A lower bound worked in full for nitryl fluoride (NO₂F), (4e, 3o)

The model geometry is planar C2v, with these bond lengths in Å: N–F 1.43; each N–O 1.17. Angle: O1–N–O2 135°. H is the Coulomb Hamiltonian of 4 electrons in the 3 natural orbitals of a ¹A₁ CASSCF/cc-pVDZ solution, with 14 inner orbitals (8 a₁, 1 b₁, 5 b₂) kept full.

Orbitals (C2v labels; main atomic weights):
1 (b₁): π(N–O); N 2p 55%, O 2p 44%
2 (a₂): nonbonding π; O 2p 99%
3 (b₁): π*(N–O); O 2p 54%, N 2p 43%

With E_pq = Σ_σ a†_pσ a_qσ, and leaving out the constant energy of the nuclei and inner orbitals, H = Σ h_pq E_pq + ½ Σ (pq|rs)(E_pq E_rs − δ_qr E_ps). The integrals below, rounded to whole millihartrees (mEh), define this finite model, whose lower bounds say nothing about the continuum. Those not related to them by permutation symmetry are zero.
h₁₁ = −2109, h₂₂ = −1809, h₃₃ = −1594, h₁₃ = −42
(11|11) = 534, (22|22) = 515, (33|33) = 544, (11|22) = 453, (11|33) = 519, (22|33) = 497
(12|12) = 136, (13|13) = 126, (23|23) = 178
(11|13) = 64, (12|23) = −147, (13|22) = −70, (13|33) = 10

Enclose its lowest singlet energy E by a trial state and a certificate short enough to check.

Energy bounds are rounded outwards (lower ones down, upper ones up), and floors on eigenvalues are rounded down. Gaps come from the printed energies.

The determinant Φ with occupations |220⟩ has E₀ = 2h₁₁ + 2h₂₂ + (11|11) + (22|22) + 4(11|22) − 2(12|12) = −5247. These orthogonal functions have its spin:
E₃₂²Φ/2, with coupling to Φ (23|23) = 178, lies −2h₂₂ + 2h₃₃ − (22|22) + (33|33) − 4(11|22) + 4(11|33) + 2(12|12) − 2(13|13) = 743 above it
E₃₁²Φ/2, with coupling to Φ (13|13) = 126, lies −2h₁₁ + 2h₃₃ − (11|11) + (33|33) − 4(11|22) + 4(22|33) + 2(12|12) − 2(23|23) = 1132 above it
On Φ and these, H − E₀ has the lower triangle [0; 178, 743; 126, 136, 1132]. The coefficients 1, −0.21, −0.08 give E ≤ −5247 − 50.3393/1.0505 ≤ −5294.91. Full CI, which is numerically exact, gives E ≤ −5294.927, so the correlation energy E₀ − E is 47.927 mEh.

On 4 electrons, H is a sum over pairs of K = (h + h′)/3 + v, where h and h′ act on the pair's two electrons and v is their repulsion. A singlet has on average 3 singlet and 3 triplet pairs. Each costs at least K's lowest eigenvalue for its spin (the D condition). The normalized pair 11 has 2×(−2109)/3 + 534 = −872.0, and 12 has (−2109 − 1809)/3 + 453 ± 136. Here are K's blocks, as rounded lower triangles, each with a floor on its eigenvalues that was proved by exact elimination.
Singlet 11, 13, 22, 33: [−872.0; 70.7, −589.3; 136.0, −207.9, −691.0; 126.0, −5.7, 178.0, −518.7] ≥ −1014.9
Singlet 12, 23: [−717.0; −231.0, −459.3] ≥ −852.7
Triplet 12, 23: [−989.0; −63.0, −815.3] ≥ −1009.5
Triplet 13: at least −841.4
So E ≥ −3×1014.9 − 3×1009.5 = −6073.2, a gap of 1624% of the correlation energy.

Holes give the Q condition. The full shell has the Fock elements F₁₁ = −2109 + 534 + 2×453 − 136 + 2×519 − 126 = 107, F₂₂ = −1809 + 515 + 2×453 − 136 + 2×497 − 178 = 292, F₃₃ = −1594 + 544 + 2×519 − 126 + 2×497 − 178 = 678 and F₁₃ = 39, and the energy tr(h + F) = −4435. Its 2 holes have −F for h and the same repulsion, and form one singlet pair.
Singlet 11, 13, 22, 33: [320.00; 35.36, −140.00; 136.00, −207.89, −69.00; 126.00, −41.01, 178.00, −812.00] ≥ −859.93
Singlet 12, 23: [190.00; −256.00, −295.00] ≥ −405.13
So E ≥ −4435 − 859.93 = −5294.93, which is exact but for rounding, since any state of one pair is allowed.